The hyperfine ground state of a donor with 61 nuclei

A spin 1/2, S₁, has H = Σ A S₁·I (model values, MHz) with 1 × ³¹P (I = 1/2, A = 30), 6 × ²⁹Si (I = 1/2, A = 6), 6 × ²⁹Si (I = 1/2, A = 5), 24 × ²⁹Si (I = 1/2, A = 4) and 24 × ²⁹Si (I = 1/2, A = 2). Bound the lowest energy E₀.

Bounds are rounded outwards (lower ones down, upper ones up), term by term in the sums for δ. Errors come from the printed bounds.

E₀ is at least the sum of the minima of H's parts, and for spins a ≤ b a dot product lies between −a(b+1) and ab. Nucleus by nucleus, E₀ ≥ −30×(1/2)×(1/2 + 1) − 6×6×(1/2)×(1/2 + 1) − 6×5×(1/2)×(1/2 + 1) − 24×4×(1/2)×(1/2 + 1) − 24×2×(1/2)×(1/2 + 1) = −180.

Call the groups' total spins S₂ to S₆. A star of bonds has no sign problem, so by Perron–Frobenius the ground state has each at its largest size, K = 1/2 for S₂, 6×1/2 = 3 for S₃, 6×1/2 = 3 for S₄, 24×1/2 = 12 for S₅ and 24×1/2 = 12 for S₆. Lieb–Mattis gives its total spin, S = |1/2 + 3 + 3 + 12 + 12 − 1/2| = 30. The collinear state gives E₀ ≤ −(1/2)×(30×1/2 + 6×3 + 5×3 + 4×12 + 2×12) = −60, and group by group E₀ ≥ −30×(1/2)×(1/2 + 1) − 6×(1/2)×(3 + 1) − 5×(1/2)×(3 + 1) − 4×(1/2)×(12 + 1) − 2×(1/2)×(12 + 1) = −83.5.

Slice the couplings into nested layers, each with one coupling to a sum of spins S(…):
  24 S₁·S₂ ≥ −24×(1/2)×(1/2 + 1) = −18
  S₁·S(2,3) ≥ −1×(1/2)×(7/2 + 1) = −2.25
  S₁·S(2,3,4) ≥ −1×(1/2)×(13/2 + 1) = −3.75
  2 S₁·S(2,3,4,5) ≥ −2×(1/2)×(37/2 + 1) = −19.5
  2 S₁·S(2…6) ≥ −2×(1/2)×(61/2 + 1) = −31.5
So E₀ ≥ −75.

For spin 1/2 and A > 0 the ground state has every group up and the central spin down, mixed with single flip-flops. Its energy is −ΣAK/2 − δ, where the secular equation reads δ = Σ A²K/(2ΣAK + 2δ − A). Here 2ΣAK = 240 and A²K = 30²×1/2 = 450, 6²×3 = 108, 5²×3 = 75, 4²×12 = 192, 2²×12 = 48. The right side falls with δ, so upper and lower bounds alternate, starting from half the largest A:
  δ ≤ 15 gives δ ≥ 450/240 + 108/264 + 75/265 + 192/266 + 48/268 ≥ 1.875 + 0.409 + 0.283 + 0.721 + 0.179 = 3.467
  δ ≥ 3.467 gives δ ≤ 450/216.934 + 108/240.934 + 75/241.934 + 192/242.934 + 48/244.934 ≤ 2.075 + 0.449 + 0.311 + 0.791 + 0.196 = 3.822
  δ ≤ 3.822 gives δ ≥ 450/217.644 + 108/241.644 + 75/242.644 + 192/243.644 + 48/245.644 ≥ 2.0675 + 0.4469 + 0.309 + 0.788 + 0.1954 = 3.8068
  δ ≥ 3.8068 gives δ ≤ 450/217.6136 + 108/241.6136 + 75/242.6136 + 192/243.6136 + 48/245.6136 ≤ 2.0679 + 0.447 + 0.3092 + 0.7882 + 0.1955 = 3.8078
So E₀ ≥ −(240/4 + 3.8078) = −63.8078, and E₀ ≤ −63.8068.

From above, couple spins of sizes a and b to c (a ⊗ b → c), step by step. In a coupled state Sᵢ acts as gᵢS(X) (projection theorem), with g = 1 at first. Joining X to Y adds the energy G times the product S(X)·S(Y), where G = Σ A gᵢgⱼ over the bonds between them:
  Align S(2…6) to 61/2: g = 1/61 for spin 1/2, 6/61 for spin 3 and 24/61 for spin 12.
  S₁ with S(2…6), 1/2 ⊗ 61/2 → 30: product (930 − 0.75 − 960.75)/2 = −15.75, G = 30×(1/61) + 6×(6/61) + 5×(6/61) + 4×(24/61) + 2×(24/61) = 240/61, energy −3780/61.
So E₀ ≤ −3780/61, with S = 30.

Diagonalizing 6 states certifies −63.8076 ≤ E₀ ≤ −63.8075 MHz. Measured from the upper end, and relative to the 3.8075 that it gains below the collinear state, the errors are 3052% for nuclei, 517% for groups, 294% for layers, <0.01% for δ's lower bound on E₀ and 48% for the coupled state. At total Sᶻ = 30, ⟨Sᶻ⟩ ≈ −0.468 for S₁, 0.482 for S₂, 2.996 for S₃, 2.998 for S₄, 11.994 for S₅ and 11.998 for S₆.